Borromean windows of AAAAB and its parts, in Morse wells

Particles move in the three-dimensional continuum at zero total momentum, with H = Σkᵢpᵢ² + gΣxᵢⱼ v(rᵢⱼ), p = −i∇ and v(r) = 3 exp(−2r) − exp(−r). Here k = ħ²/2m is 1/2 for A and 1 for B, and x is 0 for AA and 1 for AB. Like particles are bosons. For AAB, AAAB and AAAAB, numbered as written, bound the critical g above which H has negative spectrum. Which can be bound while none of their parts is?

Bounds are rounded outwards (lower ones down, upper ones up), which can only narrow a proved window. The table's ratios come from the printed bounds, and are also rounded outwards.

Counting nodes at zero energy shows that p² + gv first binds at g₀ ∈ [3.1332, 3.1333]. So a pair binds at g₀(kᵢ + kⱼ)/x, which is in [4.699, 4.700] for AB.
If the kinetic energy T is at least Σaᵢⱼpᵢⱼ², with each pᵢⱼ conjugate to rᵢⱼ, then H ≥ 0 for g ≤ g₀ min(a/x). The naive shares (kᵢ + kⱼ)/(number of bodies − 1) drop each pair's overall motion, and Hall and Post's (kᵢ + kⱼ)(mᵢ + mⱼ)/Σm do not. Better still, take a simplex with squared edges Dᵢⱼ, put (Dⱼₗ − Dᵢₗ)/2Dᵢⱼ of each spectator's pₗ into pᵢⱼ, match T whenever pᵢ = −pⱼ and the rest vanish, and tune D until a is nearly proportional to x. Shares and their equations are exact rationals, used unrounded, and decimals of a/x are rounded down. In the other direction, a trial state has negative energy above g = ⟨T⟩/⟨−Σxv⟩.

AAB. For AB, the naive a/x = 3/4 gives 2.349, and Hall and Post's 9/10 gives 2.819. Edges D₁₂ = 21 and D₁₃ = 17 give p₁₂ = (p₁ − p₂)/2 and p₁₃ = (p₁ − p₃)/2 − (2/17)p₂. Matching needs
a₁₂ + 0.7630 a₁₃ ≈ 1
(1/4) a₁₂ + 1.1462 a₁₃ ≈ 1.5
so T ≈ 0.001811 p₁₂² + 1.308 (p₁₃² + p₂₃²). Now a/x ≥ 1.308, and nothing binds up to 4.098.

AAAB. For AB, the naive a/x = 1/2 gives 1.566, and Hall and Post's 9/14 gives 2.014. Edges D₁₂ = 40 and D₁₄ = 31 give p₁₂ = (p₁ − p₂)/2 and p₁₄ = (p₁ − p₄)/2 − (9/62)(p₂ + p₃). Matching needs
(3/2) a₁₂ + 0.8325 a₁₄ ≈ 1
(1/2) a₁₂ + 1.2518 a₁₄ ≈ 1.5
so T ≈ 0.002136 (p₁₂² + p₁₃² + p₂₃²) + 1.197 (p₁₄² + p₂₄² + p₃₄²). Now a/x ≥ 1.197, and nothing binds up to 3.750.

AAAAB. For AB, the naive a/x = 3/8 gives 1.174, and Hall and Post's 1/2 gives 1.566. Edges D₁₂ = 105 and D₁₅ = 79 give p₁₂ = (p₁ − p₂)/2 and p₁₅ = (p₁ − p₅)/2 − (13/79)(p₂ + p₃ + p₄). Matching needs
2 a₁₂ + 0.8833 a₁₅ ≈ 1
(3/4) a₁₂ + 1.3376 a₁₅ ≈ 1.5
so T ≈ 0.006289 (p₁₂² + p₁₃² + p₁₄² + p₂₃² + p₂₄² + p₃₄²) + 1.118 (p₁₅² + p₂₅² + p₃₅² + p₄₅²). Now a/x ≥ 1.117, and nothing binds up to 3.499.

Sums of correlated Gaussians (their number and time in brackets) give upper bounds. The last column is the critical g relative to the g at which one of the cluster's pairs first binds, so it is at most 1.
cluster | critical g ≥ | ≤, small basis | ≤, large basis | ratio
AAB | 4.098 | 4.597 (8, 0.2 s) | 4.551 (32, 1.1 s) | [0.871, 0.969]
AAAB | 3.750 | 4.424 (6, 0.3 s) | 4.361 (28, 3.7 s) | [0.797, 0.929]
AAAAB | 3.499 | 4.235 (6, 1.1 s) | 4.192 (28, 37 s) | [0.744, 0.893]
AAB is bound with no bound part for 4.551 < g ≤ 4.699. AAAB has negative spectrum before any pair does, but AAB is only excluded up to 4.098, so which of them binds first is undecided. AAAAB has negative spectrum before any pair does, but AAAB is only excluded up to 3.750, so which of them binds first is undecided.